Ground state of 5 logarithmic charges on the interval (−2, 3) beside 3 fixed charges

5 classical unit charges move on the interval (−2, 3), with the pair energy −ln|x − x′|. Each also has the energy U(x) = −2 ln|x + 2| − ln|x| − 2 ln|x − 3|, from a charge 2 fixed at −2, a charge 1 fixed at 0 and a charge 2 fixed at 3. Find the lowest energy E₀, and how many charges lie on each side of 0.

Bounds, including the cost of any other n, are rounded outwards (lower ones down, upper ones up). Gaps come from the printed bounds.

With the order fixed, and the number n of charges left of 0, every term is convex, so the energy lies above its tangent plane and a stationary point is that sector's minimum. Following Stieltjes, let y = Π(x − x_i). The force on x_i from the other mobile charges is y″/(2y′), and must equal U′ = −2/(x + 2) − 1/x − 2/(x − 3). So (x³ − x² − 6x)y″ + (10x² − 6x − 12)y′ vanishes at all 5 zeros of y, and is a multiple of y. The leading power fixes the factor as 70x + λ, with λ still free.

Moving 70xy to the left leaves a tridiagonal eigenvalue problem for λ:
1 ↦ −70x
x ↦ −60x² − 6x − 12
x² ↦ −48x³ − 14x² − 36x
x³ ↦ −34x⁴ − 24x³ − 72x²
x⁴ ↦ −18x⁵ − 36x⁴ − 120x³
x⁵ ↦ −50x⁵ − 180x⁴
The leading minors of λ minus this matrix, by the three-term recursion, are
λ
λ² + 6λ − 840
λ³ + 20λ² − 2916λ − 11760
λ⁴ + 44λ³ − 5892λ² − 102480λ + 2620800
λ⁵ + 80λ⁴ − 8388λ³ − 396192λ² + 10828800λ + 142329600
λ⁶ + 130λ⁵ − 7628λ⁴ − 958152λ³ + 10109280λ² + 1015804800λ − 1374912000

The last has 6 real roots. Each gives a y with a different n, as isolating its zeros in interval arithmetic shows, so every sector is covered. Σx and E use the unrounded zeros.
λ | Σx | zeros | n | E, at least
−131.64 | −4.536 | −1.69, −1.318, −0.893, −0.479, −0.156 | 5 | −6.9841
−78.951 | −1.608 | −1.626, −1.183, −0.687, −0.242, 2.13 | 4 | −14.6601
−34.919 | 0.838 | −1.548, −1.011, −0.421, 1.485, 2.332 | 3 | −18.8973
1.338 | 2.852 | −1.448, −0.776, 0.906, 1.738, 2.433 | 2 | −20.332200
36.413 | 4.801 | −1.284, 0.488, 1.193, 1.9, 2.503 | 1 | −19.2865
77.759 | 7.098 | 0.275, 0.797, 1.422, 2.039, 2.565 | 0 | −15.4396
Each sector attains its E, so −20.332200 ≤ E₀ ≤ −20.332199, with n = 2. Any other n costs at least 1.0 more. For n = 2, y ≈ x⁵ − 2.852x⁴ − 2.162x³ + 8.272x² + 0.4799x − 4.304.

Cluster bounds, for comparison. Averaging over all subsets of m charges, E is 20/(m(m − 1)) times the mean energy of a subset in the weaker field tU, with t = (m − 1)/4. The same equation gives a subset's minimum. The last column is the gap per pair, relative to the unit coupling.
m | t | best positions | minimum | factor | lower bound | gap
2 | 1/4 | −1.206, 2.085 | −2.68388 | 10 | −26.839 | 65%
3 | 1/2 | −1.26, 1.014, 2.327 | −6.92239 | 10/3 | −23.075 | 27%
4 | 3/4 | −1.453, −0.661, 1.323, 2.334 | −12.61447 | 5/3 | −21.025 | 6.9%